A quantum dot of 23 unit cubes in three layers

Layer 1:
· · · ·
A B C ·
D E F ·
G H I ·

Layer 2:
· J · ·
K L M N
O P Q R
S · T ·

Layer 3:
· · · ·
U V W ·
· · · ·
· · · ·

Layers are stacked along z, with x to the right and y up the page. Bound the lowest eigenvalue λ of the continuum −∇² in the union of A to W, with ψ = 0 on its surface. How is the kinetic energy shared between the directions?

Bounds, including the ranges in percent, are rounded outwards (lower ones down, upper ones up). Gaps and those ranges come from the printed bounds.

Enlarging the dot lowers λ, so the enclosing 4×4×3 box gives λ ≥ π²(1/16 + 1/16 + 1/9) ≥ 2.330. The ball of the same volume 23, with a radius just under 1.7642, lies lower too (Faber–Krahn), so λ ≥ π²/1.7642² ≥ 3.171. Along a wall-to-wall chord of length ℓ, the kinetic energy is at least π²/ℓ² per unit probability. Summed over the axis-parallel chords through a point, 1/ℓ² is 1/16 + 1/9 + 1/9 = 41/144 in K, L and M; 1/9 + 1/9 + 1/9 = 1/3 in A, B and C; 1/16 + 1/9 + 1/4 = 61/144 in O, P and Q; 1/9 + 1/9 + 1/4 = 17/36 in D, E, F, G and I; 1/9 + 1/9 + 1 = 11/9 in H, U, V and W; 1/16 + 1/4 + 1 = 21/16 in N and R; and no less in J, S and T. So λ ≥ 41π²/144 ≥ 2.810.

A plane section, which costs at least its own lowest level (certified separately), can replace two of the chords. Each cube then pays for its section and for the chord normal to it.

normal | sections and their lower bounds | a cheapest cube | λ ≥
x | ADGKOSU, CFIMQTW 3.47; BEHJLPV 4.16; NR 12.33 | K: 3.47 + π²/16 | 4.08
y | ABCKLMNUVW 2.10; DEFOPQR 3.49; GHIST 8.98; J 19.73 | A: 2.10 + π²/9 | 3.19
z | ABCDEFGHI 2.19; JKLMNOPQRST 2.69; UVW 10.96 | A: 2.19 + π²/9 | 3.28

The inscribed 3×2×2 box ABCDEFKLMOPQ gives λ ≤ 11π²/18 ≤ 6.032. A better trial state mixes the normalized ground states of four boxes, each extended by zero: u₁ on ABCDEFKLMOPQ (3×2×2, level 6.032), u₂ on ABCDEFGHI (3×3×1, level 12.07), u₃ on ABCKLMUVW (3×1×3, level 12.07) and u₄ on ADGKOS (1×3×2, level 13.44). Where they overlap, (∫uᵢuⱼ, ∫∇uᵢ·∇uⱼ) is (0.486, 2.27) for u₁u₂ and u₁u₃; (0.290, 1.36) for u₁u₄; (0.128, 0.422) for u₂u₃; (0.214, 1.01) for u₂u₄; (0.103, 0.342) for u₃u₄. These are rounded to the safe side, and ψ = 20u₁ + 2u₂ + 2u₃ + u₄ has ∫ψ² ≥ 500.652 and ∫|∇ψ|² ≤ 2949.184, so λ ≤ 5.891.

Hersch's method gives each shared face its own number p, and adds p∫ψ² over that face to the energy on one side and −p∫ψ² on the other, which changes nothing in total. Each cube then separates into intervals with these Robin coefficients at their ends (∞ at walls), and λ is at least the lowest cube's level. The table gives each interval's two coefficients and its ground state, with rounded constants and coordinates measured within the cube, and adds up the exact levels, each rounded down.

cube | x ends: ground state | y | z | level ≥
A | (∞, −0.7): sin(0.921x) | (−0.2, ∞): sin(1.43(1−y)) | (∞, −0.2): sin(1.43z) | 0.84 + 2.05 + 2.05 = 4.94
B | (0.7, 0.5): cos(1.04x − 0.59) | (−0.1, ∞): sin(1.50(1−y)) | (∞, −0.4): sin(1.26z) | 1.08 + 2.26 + 1.59 = 4.93
C | (−0.5, ∞): sin(1.17(1−x)) | (−0.2, ∞): sin(1.43(1−y)) | (∞, −0.4): sin(1.26z) | 1.35 + 2.05 + 1.59 = 4.99
D | (∞, −0.5): sin(1.17x) | (1.6, 0.2): cos(1.13y − 0.96) | (∞, −0.1): sin(1.50z) | 1.35 + 1.27 + 2.26 = 4.88
E | (0.5, 0.3): cos(0.861x − 0.53) | (2.1, 0.1): sin(1.15y + 0.50) | (∞, 0.2): sin(1.69z) | 0.74 + 1.33 + 2.85 = 4.92
F | (−0.3, ∞): sin(1.35(1−x)) | (1.6, 0.2): cos(1.13y − 0.96) | (∞, −0.3): sin(1.35z) | 1.82 + 1.27 + 1.82 = 4.91
G | (∞, 0.2): sin(1.69x) | (∞, −1.6): sinh(1.43y) | (∞, 1): sin(2.03z) | 2.85 − 2.04 + 4.11 = 4.92
H | (−0.2, −0.4): cosh(0.802x − 0.25) | (∞, −2.1): sinh(2.03y) | (∞, ∞): sin(πz) | −0.65 − 4.12 + 9.86 = 5.09
I | (0.4, ∞): sin(1.79(1−x)) | (∞, −1.6): sinh(1.43y) | (∞, 0.8): sin(1.96z) | 3.20 − 2.04 + 3.83 = 4.99
J | (∞, ∞): sin(πx) | (−3.8, ∞): sinh(3.80(1−y)) | (∞, ∞): sin(πz) | 9.86 − 14.42 + 9.86 = 5.30
K | (∞, −0.9): sin(0.542x) | (0.3, ∞): sin(1.74(1−y)) | (0.2, 2.4): sin(1.25(1−z) + 0.48) | 0.29 + 3.03 + 1.56 = 4.88
L | (0.9, 0.7): cos(1.18x − 0.65) | (0.1, 3.8): sin(1.31(1−y) + 0.33) | (0.4, 2.5): sin(1.36(1−z) + 0.50) | 1.40 + 1.72 + 1.84 = 4.96
M | (−0.7, 2.6): sin(0.221(1−x) + 0.085) | (0.3, ∞): sin(1.74(1−y)) | (0.4, 2.5): sin(1.36(1−z) + 0.50) | 0.04 + 3.03 + 1.84 = 4.91
N | (−2.6, ∞): sinh(2.57(1−x)) | (−0.3, ∞): sin(1.35(1−y)) | (∞, ∞): sin(πz) | −6.61 + 1.82 + 9.86 = 5.07
O | (∞, −0.4): sin(1.26x) | (2.2, −0.3): sin(0.862y + 0.37) | (0.1, ∞): sin(1.63(1−z)) | 1.59 + 0.74 + 2.66 = 4.99
P | (0.4, 0.2): cos(0.750x − 0.49) | (∞, −0.1): sin(1.50y) | (−0.2, ∞): sin(1.43(1−z)) | 0.56 + 2.26 + 2.05 = 4.87
Q | (−0.2, 2.8): sin(1.03(1−x) + 0.35) | (2.4, −0.3): sin(0.891y + 0.36) | (0.3, ∞): sin(1.74(1−z)) | 1.05 + 0.79 + 3.03 = 4.87
R | (−2.8, ∞): sinh(2.78(1−x)) | (∞, 0.3): sin(1.74y) | (∞, ∞): sin(πz) | −7.72 + 3.03 + 9.86 = 5.17
S | (∞, ∞): sin(πx) | (∞, −2.2): sinh(2.14y) | (−1, ∞): (1−z) | 9.86 − 4.58 = 5.28
T | (∞, ∞): sin(πx) | (∞, −2.4): sinh(2.36y) | (−0.8, ∞): sin(0.759(1−z)) | 9.86 − 5.56 + 0.57 = 4.87
U | (∞, −0.8): sin(0.759x) | (∞, ∞): sin(πy) | (−2.4, ∞): sinh(2.36(1−z)) | 0.57 + 9.86 − 5.56 = 4.87
V | (0.8, 0.5): cos(1.08x − 0.64) | (∞, ∞): sin(πy) | (−2.5, ∞): sinh(2.46(1−z)) | 1.15 + 9.86 − 6.08 = 4.93
W | (−0.5, ∞): sin(1.17(1−x)) | (∞, ∞): sin(πy) | (−2.5, ∞): sinh(2.46(1−z)) | 1.35 + 9.86 − 6.08 = 5.13

Hence λ ≥ 4.87, set by P, Q, T and U, which beats the planes' 4.08. Subdividing tightens this. Each row below uses the optimal p on its grid for the lower bound, and Rayleigh–Ritz with piecewise triquadratic functions for the upper one. Graded parts grow as 1:3:5 from both ends.

parts per side | numbers p | functions | lower | upper | gap/upper | time
1 | 38 | 81 | 4.94 | 5.43 | 9.0% | 9 ms
2 equal | 428 | 1019 | 5.06 | 5.34 | 5.2% | 50 ms
4 equal | 3920 | 9879 | 5.17 | 5.32 | 2.8% | 0.8 s
4 graded | 3920 | 9879 | 5.212 | 5.302 | 1.7% | 0.9 s
6 graded | 13788 | 35411 | 5.251 | 5.297 | 0.87% | 14 s

Let T be the ground state's kinetic energy along one axis. Multiplying that term by t is the same as dividing lengths along the axis by √t, and the new level is at most 5.297 + (t − 1)T.

axis | t | lower | upper | hence
x | 0.64 | 4.809 | 4.897 | T ≤ 1.36
x | 1.44 | 5.672 | 5.766 | T ≥ 0.852
y | 0.64 | 4.485 | 4.557 | T ≤ 2.26
y | 1.44 | 6.00 | 6.12 | T ≥ 1.59
z | 0.64 | 4.372 | 4.452 | T ≤ 2.57
z | 1.44 | 6.16 | 6.27 | T ≥ 1.96

With 5.251 ≤ λ ≤ 5.297, T is 16% to 26% of λ along x (the best trial state has 20.5%), 30% to 44% of λ along y (the best trial state has 36.6%) and 37% to 49% of λ along z (the best trial state has 42.9%).